Free energy of the lattice gas with at most three particles to a bond on the bilayer triangular lattice

The infinite bilayer triangular lattice has sites A and B in each cell (x,y). The bonds are A–A(1,0), A–A(0,1), A–A(1,−1), A–B, B–B(1,0), B–B(0,1), B–B(1,−1) and their translates, where a bare letter means cell 0. Each site holds n = 0 to 3 particles, and cᵢⱼ is 1 if nᵢ + nⱼ > 3 and otherwise 0. The Boltzmann weight has a factor (1 − cᵢⱼ) for each bond and (1/2)^nᵢ for each site. Z sums these weights on a box of N sites with free boundaries. Bound p = lim (ln Z)/N, which is −βf per site.

Bounds are rounded outwards (lower ones down, upper ones up). Gaps and percentages come from the printed numbers.

Label sublattices by x − y mod 3, and give the states 0, 1, 2, 3 independent probabilities (2/3, 1/3, 0, 0) on A₀, A₁, B₁ and B₂; (4/7, 2/7, 1/7, 0) on A₂ and B₀, which breaks no exclusion. By Gibbs–Bogoliubov, p is at least any state's entropy plus its mean log weight, here 0.7429 + (26/63) ln(1/2), so p ≥ 0.4568.

Order the sites by y, then x, then letter, and write the weight as a product of one factor W per site, which depends on that site and on a few earlier ones, its shield. Summing over the last site turns its W into a number R(shield), and so on backwards, so each site multiplies Z by between min R and max R. Moving a positive factor from some sites in one W to their translates in another leaves p unchanged, and can make R more even. Each site is numbered 0, and its shield 1, 2, … is the first k of its list, but always includes those before the semicolon, with which it interacts.
A: A(−1,0), A(1,−1), A(0,−1); B(−1,0), A(2,−1), B(1,−1), B(0,−1)
B: A, B(−1,0), B(1,−1), B(0,−1); B(2,−1), A(−1,0), A(2,−1)
States that break an exclusion within the shield cannot occur, and are left out.

With nothing moved, only the sites that interact with site 0 matter.
A: With the exclusion already obeyed on 1–3 and 2–3, W = (1 − c₀₁)(1 − c₀₂)(1 − c₀₃) · (1/2)^n₀, so R(000) = 1 + 1/2 + 1/4 + 1/8 = 15/8, R(001) = R(010) = R(011) = R(100) = R(101) = R(110) = R(111) = 1 + 1/2 + 1/4 = 7/4, R(003) = R(030) = R(130) = R(230) = R(300) = R(310) = R(320) = R(330) = 1, and otherwise R = 3/2.
B: With the exclusion already obeyed on 2–4 and 3–4, W = (1 − c₀₁)(1 − c₀₂)(1 − c₀₃)(1 − c₀₄) · (1/2)^n₀. The 120 sums run from R(0003) = 1 to R(0000) = 1 + 1/2 + 1/4 + 1/8 = 15/8.
Hence 1 × 1 ≤ e^(2p) ≤ 15/8 × 15/8, and 0.000 ≤ p ≤ 0.629.

At k = 3, move factors from 1 of B to 0 of A; 2 of B to 0 of B; 3 of B to 0 of B and 4 of B to 0 of B.
A: With the exclusion already obeyed on 1–3 and 2–3, W = (1 − c₀₁)(1 − c₀₂)(1 − c₀₃) · (1/2)^n₀ · (40/41)^(n₀²), so R(000) = 1 + 0.488 + 0.226 + 0.100 = 1.814, R(001) = R(010) = R(011) = R(100) = R(101) = R(110) = R(111) = 1 + 0.488 + 0.226 = 1.714, R(003) = R(030) = R(130) = R(230) = R(300) = R(310) = R(320) = R(330) = 1.000, and otherwise R = 1.488.
B: With the exclusion already obeyed on 2–4 and 3–4, W = (1 − c₀₁)(1 − c₀₂)(1 − c₀₃)(1 − c₀₄) · (1/2)^n₀ · (41/40)^(−3n₀² + n₁² + n₂² + n₃² + n₄²). The 120 sums run from R(0003) = 1.249 to R(2221) = 1.379 + 0.640 = 2.019.
Hence, rounding outwards, 1.000 × 1.248 ≤ e^(2p) ≤ 1.815 × 2.019, and 0.110 ≤ p ≤ 0.650.

Next, arbitrary moved factors are optimized for each side separately, the lower one by a local search. The upper bound is then the Markov entropy decomposition, which replaces the entropy per site by that of a site given its shield. Gaps are relative to Δ ≈ 0.516, the midpoint of the best bounds.
k | shield states | p ≥ | p ≤ | gap/Δ | time
3 | 150 | 0.514 | 0.538 | 4.7% | 0.2 s
4 | 205 | 0.514 | 0.538 | 4.7% | 0.3 s
5 | 586 | 0.5141 | 0.5228 | 1.7% | 0.4 s
6 | 1,507 | 0.5141 | 0.5227 | 1.7% | 1 s
7 | 3,678 | 0.5144 | 0.5181 | 0.72% | 8 s

Adding A(2,−1) for A and B(2,−1) for B at k = 5 divides the gap by 2.8, while adding B(−1,0) for A at k = 4 doesn't change it to the digits shown. The Bethe approximation, 0.5189, lies 0.16% of Δ above the best upper bound. At k = 5, the upper bound is 0.629 with nothing moved, 0.5432 with one-site factors, 0.5236 with pairs and 0.5228 with triples, as with all factors.

The local distribution that attains the k = 7 upper bound has, uncertified, ⟨nᵢ⟩ = 0.465, against 0.413 in the product state. With the weight (1/2)^(nᵢ) changed to w^(nᵢ), w = 5/11 gives p ≤ 0.4753 and w = 11/20 gives p ≤ 0.5639. As p is convex in ln w, with slope ⟨nᵢ⟩, chords to p ≥ 0.5144 prove 0.41 ≤ ⟨nᵢ⟩ ≤ 0.52, averaged over sites. For the entropy s = p − ⟨nᵢ⟩ ln(1/2) that means 0.798 ≤ s ≤ 0.879, out of ln 4 = 1.386.